Density-matrix conditions for a star with 4 arms in the extended Hubbard model

The five sites have one orbital each, and the four bonds are 1–2, 1–3, 1–4 and 1–5. The Hamiltonian is H = −t Σ hᵢⱼ + U Σ nᵢ↑nᵢ↓ + V Σ (nᵢ − 1)(nⱼ − 1), where hᵢⱼ = Σσ (c†ᵢσ cⱼσ + h.c.) hops along a bond. Here t = 1, U = 4 and V = 1 on the bonds, so energies are in units of t.

We bound E₀, the lowest energy of this finite lattice model with five electrons and any spin, by minimizing ⟨H⟩ under conditions that every two-electron density matrix obeys. The dual solutions are verified in interval arithmetic.

Bounds are rounded outwards (lower ones down, upper ones up). Gaps, gains and their percentages come from the printed numbers, and those marked ≤ are rounded up.

The one-electron levels are ±2 and 0 (three times), so five free electrons leave an open shell, with three in the three orbitals at 0. The best determinant found, with Sᶻ = 3/2, gives E₀ ≤ −2.1519 and a numerical eigenvector of spin 3/2 over 100 determinants gives E₀ ≤ −2.3000, a correlation energy of 0.1481.

Averaged over spin rotations and the 24 permutations of the sites that preserve H, the one- and two-electron density matrices have 26 distinct entries, which fix ⟨H⟩ and are tied by ⟨Σnᵢ⟩ = 5 and ⟨c†c(Σnᵢ − 5)⟩ = 0. Condition D asks for ⟨A†A⟩ ≥ 0 for every combination A of products cc, which gives blocks of 15 singlet and 10 triplet pairs. Alone, it lets all 10 electron pairs take the ground state of two electrons with the one-body terms divided by 4, after the products of charges are expanded. That energy is at least −1.0829 for a singlet and −0.8904 for a triplet, so E₀ ≥ 4 + 10×(−1.0829) = −6.8290. This puts 4.42 electrons in one orbital.

Q does the same for c†c†, and G for c†c less a constant, with 25 charge and 25 spin operators. T1 and T2 ask for ⟨A†A + AA†⟩ ≥ 0 with A made of ccc or of c†cc, in which three-electron terms cancel; T2 has 125 spin-½ and 50 spin-3/2 operators. Symmetry splits the blocks further.

conditions | largest block | seconds | E₀ ≥ | gap/correlation energy
DQ | 6 | 0.03 | −2.572 | 184%
DG | 7 | 0.05 | −2.435 | 91%
DQG | 7 | 0.05 | −2.3980 | 66%
DQG + T1 | 10 | 0.06 | −2.3233 | 16%
DQG + T2 terms within a bond | 8 | 0.07 | −2.3860 | 58%
DQG + T2 terms on any two sites | 17 | 0.09 | −2.3405 | 27%
DQG + T1 + T2 | 32 | 0.2 | −2.3090 | 6.1%
DQG at Sᶻ = ½, without the spin average | 13 | 0.1 | −2.3291 | 20%

The optima found violate the missing conditions by these lowest eigenvalues, for A with a unit vector of coefficients over distinct products of spin orbitals.

optimum | Q (singlet, triplet) | G (charge, spin) | T1 (spin ½, 3/2) | T2 (spin ½, 3/2)
D | −1.3, −1.3 | −0.85, −6.6 | −1.4, −1.4 | −6.6, −6.6
DQ | imposed | −0.019, −0.13 | −0.21, −0.042 | −0.24, −0.20
DG | −0.066, ≥ 0 | imposed | −0.077, −0.024 | −0.096, −0.046
DQG | imposed | imposed | −0.024, −0.025 | −0.027, −0.043
DQG + T1 | imposed | imposed | imposed | −0.0036, ≥ 0

A most violated T2 operator at the DQG optimum has 0%, 86% and 14% of its weight on one, two and three sites. Of the 0.0890 that T1 and T2 gain together, T1 alone brings 84% and T2 within bonds 13%. Taking one block out of DQG lowers its unrounded bound by 0.170 for G's spin block, 0.036 for D's singlets, 0.036 for Q's singlets and 0.017 for G's charge block, and by under 0.001 for D's triplets or Q's triplets. Some of the uncertified optimal moments compare with the symmetry-averaged trial state's as follows.

moment | DQ | DQG | all five | trial state
⟨n₁↑n₁↓⟩ | 0.120 | 0.157 | 0.163 | 0.164
⟨n₂↑n₂↓⟩ | 0.043 | 0.050 | 0.053 | 0.054
⟨h₁₂⟩ | 0.875 | 0.876 | 0.870 | 0.871
⟨S₁·S₂⟩ | −0.343 | −0.266 | −0.233 | −0.227
natural occupation 2 | 1.000 | 1.000 | 0.999 | 1.000
natural occupation 3 | 1.000 | 1.000 | 0.999 | 1.000
natural occupation 4 | 1.000 | 1.000 | 0.999 | 1.000

As the electron number N varies, the first three rungs give these lower bounds.

N | best determinant | trial spin | E₀ ≤ | DQ | DG | DQG | last gap/correlation energy
2 | −3.45182 | 0 | −3.54677 | −3.54678 | −3.54678 | −3.54678 | ≤0.02%
3 | −3.016 | 1/2 | −3.208 | −3.443 | −3.272 | −3.272 | 33%
4 | −2.830 | 0 | −3.059 | −3.359 | −3.150 | −3.150 | 40%
5 | −2.1519 | 3/2 | −2.3000 | −2.572 | −2.435 | −2.3980 | 66%
6 | 1.170 | 0 | 0.941 | 0.641 | 0.075 | 0.850 | 40%
7 | 4.984 | 1/2 | 4.792 | 4.557 | 3.667 | 4.728 | 33%